Second-order perturbation theory made rigorous: a lower bound on the ¹P° energy of Nb³³⁺

In Nb³³⁺, N = 8 electrons move around a fixed nucleus of charge Z = 41. In atomic units their nonrelativistic Hamiltonian is H = Σ h_i + Σ 1/r_ij, with h = −½∇² − Z/r and the second sum over the 28 pairs. We bound E, the lowest energy with total spin S = 0, orbital angular momentum L = 1 and odd parity, in the continuum and not just in a basis set. H conserves those and the z components of S and L, so we fix them all. States and levels of H always mean those of this sector. Working is shown rounded, but the final bounds have been verified in interval arithmetic from the exact integrals. Bounds on E are rounded outwards, and the windows between them come from the printed numbers. Some other working uses unrounded values, so its last digits may not match, and a number printed as zero may only be small.

Shells and pairs
The levels of h are −Z²/2n², which is −840.5 for the K shell (1s) and −210.125 for the L shell (2s and 2p). Call everything orthogonal to them external, or X. There h ≥ −Z²/18 = −93.4. The lowest occupation of the shells is K²L⁶, with a one-electron energy of −(7/4)Z² = −2941.75. Its only ¹P° term comes from the configuration 1s² 2s 2p⁵. Call it Φ. Here are the hydrogenic pair states ψ, with the mean number of pairs that Φ has in each. The last column is the squared norm of the part of ψ/r₁₂ in which both electrons are external.
pair | number | ⟨r₁₂⟩ | ⟨1/r₁₂⟩ | both external
1s² ¹S | 1 | 0.05335 | 25.62 | 322
1s2s ¹S | 1/2 | 0.1505 | 9.505 | 61.1
1s2s ³S | 3/2 | 0.1527 | 7.705 | 1.66
1s2p ¹P° | 5/2 | 0.1246 | 10.65 | 31.7
1s2p ³P° | 15/2 | 0.1313 | 9.255 | 7.37
2s² ¹S | 0 | 0.2065 | 6.166 | –
2s2p ¹P° | 2 | 0.1641 | 7.848 | 21.6
2s2p ³P° | 3 | 0.2172 | 5.445 | 2.68
2p² ¹S | 2/3 | 0.1666 | 8.889 | 55.1
2p² ³P | 6 | 0.1761 | 6.727 | 6.06
2p² ¹D | 10/3 | 0.1723 | 7.591 | 21.6
The pairs 2s² ¹S and 2p² ¹S have the same symmetry. The element between them is 0.04604 for r₁₂.

The upper bound
Summed over the pairs, the repulsion is 25.62 + (1/2)·9.505 + (3/2)·7.705 + (5/2)·10.65 + (15/2)·9.255 + 2·7.848 + 3·5.445 + (2/3)·8.889 + 6·6.727 + (10/3)·7.591 = 241.6, so the hydrogenic state has the energy −2700.1. With Z − q in place of Z in its orbitals, it has −(7/4)(Z² − q²) + 5.893(Z − q). That is least at q = 1.68, and gives E ≤ −2705.1. Hydrogenic orbitals with the separate charges 40.6 for 1s, 38.9 for 2s and 37.7 for 2p, made orthogonal in order of n, give E ≤ −2708.1.

Floors under the other states
Bazley's inequality says that 1/r₁₂ ≥ Π(Π r₁₂ Π)⁻¹Π for any projector Π on pair states. For each pair we may choose Π according to where the other electrons are, since that commutes with everything that acts on the pair. Take Π to project on the KK, KL or LL pair states, whichever makes the number of K electrons 2. The resulting Hamiltonian conserves the occupation of the shells. With two K electrons, each pair within the K and L shells keeps a repulsion of 1/⟨r₁₂⟩. The exception is 2s² ¹S with 2p² ¹S, whose 2 × 2 matrix has to be inverted. That gives them 5.162 and 6.395, with −1.426 between them. All other pairs keep nothing.

In K²L⁵X, the K and L electrons must have spin 1/2. Of such terms, 1s² 2s² 2p³ ²D° keeps the least repulsion, 18.74 + 6.644 + 3·6.548 + (3/2)·8.026 + (9/2)·7.619 + 5.162 + (3/2)·6.095 + (9/2)·4.604 + (3/2)·5.680 + (3/2)·5.804 = 143.6. In the same way, each other occupation that occurs in the sector has a floor under its energy.
occupation | one-electron energy ≥ | lowest term | repulsion kept | floor
K²L⁵X | −2825.0 | 1s² 2s² 2p³ ²D° | 143.6 | −2681.4
K²L⁴X² | −2708.3 | 1s² 2s² 2p² with 1s² 2p⁴ ³P | 106.6 | −2601.7
KL⁷ | −2311.4 | – | 0 | −2311.4
KL⁶X | −2194.6 | – | 0 | −2194.6
KL⁵X² | −2077.9 | – | 0 | −2077.9
L⁷X | −1564.3 | – | 0 | −1564.3
L⁶X² | −1447.5 | – | 0 | −1447.5
Of the remaining occupations that symmetry doesn't rule out, K²L³X³ has the lowest floor, −2516.1.
Φ itself keeps a repulsion of 192.8, for an energy of −2749.0. So far, then, E ≥ −2749.0.

Treating Φ exactly
We needn't give up any repulsion in Φ. Let μ = ⟨Φ|H|Φ⟩ = −2700.1, and let R = (H − μ)Φ be the residual. Divide the states orthogonal to Φ into parts, such that H is at least the operator that equals μ + g_c on part c, and let w_c be the squared norm of R in that part. For a state aΦ + Σ χ_c, completing the square in each χ_c gives
⟨H − μ + x⟩ ≥ x|a|² + Σ [2 Re(a⟨χ_c|R⟩) + (x + g_c)|χ_c|²] ≥ [x − Σ w_c/(x + g_c)]|a|².
So E ≥ μ − x whenever every x + g_c is positive and x ≥ Σ w_c/(x + g_c). This is the Feshbach–Schur, or Löwdin, bound. Each gap g_c is a floor less μ.

Since Φ is an eigenstate of Σ h_i, R is just the part of (Σ 1/r_ij)Φ that is orthogonal to Φ. Its weight in K²L⁴X² is 2·21.6 + 3·2.68 + (2/3)·55.1 + 6·6.06 + (10/3)·21.6 = 196. Its weight in K²L⁵X can be estimated from the spherical mean Y(r) of the potential that an outer electron feels from the others. The external part of Y times its orbital has a squared norm of ⟨Y²⟩ less the part within K and L, which is 2926 − 2627 = 299 for 2s and 3463 − 3175 = 289 for 2p. That adds up to 1741 over the outer electrons, and with exchange and the other moves it is 1496. Its whole squared norm is the variance σ² = 2432, and the lowest gap is g = 18.7. Temple's inequality would give x = σ²/g = 130. Our inequality with a single part needs x(x + 18.7) = 2432, or x = 40.8. But not all of R lies at the lowest floor. With one part for each occupation, x = 32.0:
part | weight w | gap g | w/(x + g)
K²L⁵X | 1496 | 18.7 | 29.5
K²L⁴X² | 196 | 98.4 | 1.5
KL⁷ | 62.2 | 388.8 | 0.1
KL⁶X | 183 | 505.5 | 0.3
KL⁵X² | 168 | 622.2 | 0.3
L⁷X | 6.23 | 1136 | 0.0
L⁶X² | 322 | 1253 | 0.3

Step 1
We can divide a part further by the hydrogenic shell n of its external electrons, counting the continuum as n = ∞. Beyond shell n, each has h ≥ −Z²/2(n + 1)². At each step we try separating the next shell wherever we can, as far as n = 4 for one external electron and n = 3 for two.

Fixing the angular momentum l of a lone external electron fixes the parity of the others and limits their L, which can rule out their lowest term. In each part of K²L⁵X that isn't yet divided by l, we try separating the l with the most weight among those that would raise the floor.

The Hamiltonian H′ behind the floors discards D = H − H′ ≥ 0, whose mean in Φ is Δ = 241.6 − 192.8 = 48.8. With P = |Φ⟩⟨Φ|, our bound amounts to dropping (1 − P)D(1 − P). If we drop (1 − τP)D(1 − τP) instead, R is multiplied by τ, and Φ loses (1 − τ)²Δ. Writing s = Σ w_c/(x + g_c), the condition becomes x ≥ (1 − τ)²Δ + τ²s, which at the best τ is x ≥ sΔ/(s + Δ).

Of the seven divisions that we try, we list the best two.
try | x falls by
separate n = 3 in K²L⁵X | 6.0
separate l = 1 in K²L⁵X | 1.3
use the discarded repulsion | 10.2
So we use the discarded repulsion. Then x = 21.8, with s = 39.5.

Step 2
Of the seven divisions that we try, we list the best three.
try | x falls by
separate n = 3 in K²L⁵X | 3.4
separate l = 1 in K²L⁵X | 0.8
separate n = 3 in K²L⁴X² | 0.1
So we separate n = 3 in K²L⁵X. Then x = 18.4, with:
part | weight w | gap g | w/(x + g)
K²L⁵X with n = 3 for X | 551 | 18.7 | 14.8
K²L⁵X with n ≥ 4 for X | 945 | 59.6 | 12.1

Step 3
The floors don't need any repulsion in Φ. So where Π would put a pair's electron back in the L shell to make K²L⁶, we can instead project on pairs with that electron in shell n = 3. The largest eigenvalue of r₁₂ is under 13.62/Z with a K partner and 16.81/Z with an L partner, so that shell's floor in K²L⁵X rises by 41(2/13.62 + 5/16.81) = 18.2. But Φ then keeps only its KK repulsion, so Δ grows to 222.9.

Of the eight divisions that we try, we list the best three.
try | x falls by
separate l = 1 in K²L⁵X with n = 3 for X | 0.5
separate n = 4 in K²L⁵X | 0.6
separate n = 3 in K²L⁴X² | 0.2
let the n = 3 electron of K²L⁵X feel the repulsion | −3.0
So we separate n = 4 in K²L⁵X. Then x = 17.8, with:
part | weight w | gap g | w/(x + g)
K²L⁵X with n = 4 for X | 151 | 59.6 | 2.0
K²L⁵X with n ≥ 5 for X | 793 | 78.5 | 8.2

Step 4
Of the eight divisions that we try, we list the best three.
try | x falls by
separate l = 1 in K²L⁵X with n = 3 for X | 0.5
separate l = 1 in K²L⁵X with n ≥ 5 for X | 0.1
separate n = 3 in K²L⁴X² | 0.2
let the n = 3 electron of K²L⁵X feel the repulsion | −2.4
So we separate l = 1 in K²L⁵X with n = 3 for X, for which the lowest term is 1s² 2s 2p⁴ ²D. Then x = 17.3, with:
part | weight w | gap g | w/(x + g)
K²L⁵X with l = 1 and n = 3 for X | 468 | 23.3 | 11.5
K²L⁵X with l ≠ 1 and n = 3 for X | 83.1 | 18.7 | 2.3

Step 5
Of the seven divisions that we try, we list the best three.
try | x falls by
separate l = 1 in K²L⁵X with n = 4 for X | 0.0
separate l = 1 in K²L⁵X with n ≥ 5 for X | 0.1
separate n = 3 in K²L⁴X² | 0.2
let the n = 3 electron of K²L⁵X feel the repulsion | −2.5
We keep a try only if it lowers x by at least 1.2%, before rounding. Here none does, so we stop.

The proof
Take x = 17.4. The lowest gap of any state is 18.7, so every x + g_c is positive, and Σ w_c/(x + g_c) = 467.76/40.738 + 83.092/36.133 + 151.31/76.990 + 793.34/95.902 + 196.26/115.85 + 62.185/406.17 + 182.59/522.91 + 167.66/639.64 + 6.2301/1153.3 + 322.05/1270.0 = 26.74. With Δ = 48.82, that makes sΔ/(s + Δ) = 17.28 ≤ x. So E ≥ μ − 17.4, with μ ≥ −2700.2.

Result
−2717.6 ≤ E ≤ −2708.1. The window of 9.5 is 3.9% of the hydrogenic state's repulsion, where Bazley's inequality alone left 40.9.